Sum-rule bounds on the frontier π polarizability of 2-aminopurine

2-Aminopurine, C₅H₅N₅, has the SMILES Nc1ncc2nc[nH]c2n1, whose order numbers its heavy atoms. It is held planar, with these (y, z) in Å: N1 (−0.47, 2.94), C2 (−0.07, 1.64), N3 (1.28, 1.44), C4 (1.72, 0.18), C5 (0.82, −0.89), N6 (0.97, −2.27), C7 (−0.26, −2.72), N8 (−1.22, −1.73), C9 (−0.54, −0.53), N10 (−1.04, 0.70), H on N1 (−1.45, 3.16), H on N1 (0.23, 3.67). The other hydrogens lie on the outer bisectors, with C–H = 1.09 Å and N–H = 1.01 Å. Ĥ is the Coulomb Hamiltonian of 8 of its 12 valence π electrons (62 electrons in all are frozen) in 8 orbitals: π₃² π₄² π₅² π₆² of Hartree–Fock (RHF) in 6-31G, and the 4 virtual π combinations closest to the STO-3G space. Its rounded integrals define a finite-basis problem, not the continuum one. Energies are in Eh, with totals counted from E(RHF) = −464.288 Eh. The Fock levels are π₃ −0.472 (22% on C4), π₄ −0.438 (43% on N1), π₅ −0.387 (27% on N8), π₆ −0.304 (21% on C5), π₇ 0.164 (38% on C4), π₈ 0.217 (28% on C9), π₉ 0.280 (31% on C7) and π₁₀ 0.422 (23% on C5). Percentages are uncertified weights of orbitals on atoms and, below, of vectors in excitations i → a of the RHF determinant (only the largest are listed).

ψ is the lowest of 1764 ¹A′ states (in Cs). An excited state n, at ω above it, has strength s = |⟨n|Z|ψ⟩|², where Z sums the electrons' coordinates. Bound α_zz = 2Σs/ω, and likewise α_yy, in atomic units, from the sums m_k = Σsωᵏ, which are expectation values in ψ, and a sharp floor under ω. Bounds are rounded outwards. Widths are taken from the printed bounds; other table entries, intermediate steps and diagnostics use unrounded values.

Z takes ψ into 1763 excited ¹A′ states, as 28% π₆ → π₈, 25% π₆ → π₇ and 17% π₅ → π₇. The lowest (53% π₆ → π₇) has ω ≥ Δ = 0.241. Both ψ and Δ come from an untimed diagonalization, and are then verified. The sums are m₀ = 9.09290, m₁ = 3.40634, m₂ = 1.36959 and m₃ = 0.625048. Putting every ω at Δ gives Unsöld's α_zz ≤ 2m₀/Δ = 18.186/0.241 ≈ 75.5. The mean is a₁ = m₁/m₀ = 0.37462, so by convexity α_zz ≥ 18.186/0.37462 ≈ 48.5. With the variance b₁² = m₂/m₀ − a₁² ≈ 0.01028, the worst case is a 2×2 matrix with elements a₁, b₁ and a* that has one level at Δ. That needs a* = 0.241 + 0.01028/(0.37462 − 0.241) ≈ 0.318, so α_zz ≤ 18.186/(0.37462 − 0.01028/0.3180) ≈ 53.2. From m₃ the true element is a₂ ≈ 0.8228, and 18.186/(0.37462 − 0.01028/0.8228) ≈ 50.22 is a lower bound again. In general the sums through m_2k fix k Lanczos steps, and α_zz = 2m₀/(a₁ − b₁²/(a₂ − b₂²/…)). As the derivatives of 1/ω alternate in sign, this is too low when cut off after a_k (Gauss), and too high when closed by the a* that puts a pole at Δ (Radau):
k | a_k | b_k | a* | α_zz ≥ | ≤ | width/middle
1 | 0.3746 | 0.1014 | 0.3180 | 48.5 | 53.2 | 9.2%
2 | 0.8228 | 0.3663 | 0.5068 | 50.22 | 51.06 | 1.7%
3 | 0.9326 | 0.4702 | 0.7602 | 50.59 | 50.82 | 0.45%
4 | 1.292 | 0.5751 | 0.8625 | 50.697 | 50.764 | 0.13%
5 | 1.487 | 0.6704 | 0.9602 | 50.728 | 50.749 | 0.041%
6 | 1.687 | 0.8166 | 1.159 | 50.7372 | 50.7445 | 0.014%

The 6 steps take 16 ms. At k = 2, Gauss puts the rounded strengths 8.689 at 0.353 and 0.404 at 0.845, and Radau 1.507 at 0.241, 7.453 at 0.389 and 0.133 at 1.074. The uncertified spectrum's main lines are 1.63 at 0.308 (43% π₆ → π₈), 2.17 at 0.347 (28% π₅ → π₇) and 1.89 at 0.396 (22% π₄ → π₈). Radau's pole at Δ gives 24% of its bound, but the real level only 8.1% of α_zz. The upper side has 38% of the unrounded slack. The oscillator strengths sum to 2m₁ = 6.81, against 8 active electrons.

Y takes ψ into 1763 excited ¹A′ states, as 19% π₆ → π₇, 18% π₅ → π₈ and 17% π₃ → π₉. The lowest (53% π₆ → π₇) has ω ≥ Δ = 0.241. Here m₀ = 6.343, so α_yy ≤ 12.69/0.241 ≈ 52.7, and then:
k | a_k | b_k | a* | α_yy ≥ | ≤ | width/middle
1 | 0.4602 | 0.1166 | 0.3030 | 27.5 | 30.6 | 11%
2 | 0.6959 | 0.3183 | 0.4988 | 28.78 | 29.32 | 1.9%
3 | 0.8461 | 0.3885 | 0.6757 | 29.05 | 29.18 | 0.45%
4 | 1.197 | 0.5550 | 0.8318 | 29.110 | 29.148 | 0.13%

By each table's last row, the difference α_zz − α_yy lies in [21.5892, 21.6345], and its sign is settled at k = 1. At a frequency ν < 0.241, 2/ω becomes 1/(ω − ν) + 1/(ω + ν). At k = 6, the ν² coefficient of α_zz lies in [434.6, 436.6], and α_zz(ν) in:
ν | k = 1 | k = 2 | k = 6
0.072 | [50.4, 56.6] | [52.3, 53.7] | [53.108, 53.130]
0.14 | [56.4, 69.9] | [59.4, 63.2] | [61.27, 61.45]
0.22 | [74.1, 199.0] | [81.6, 131.6] | [93.1, 104.0]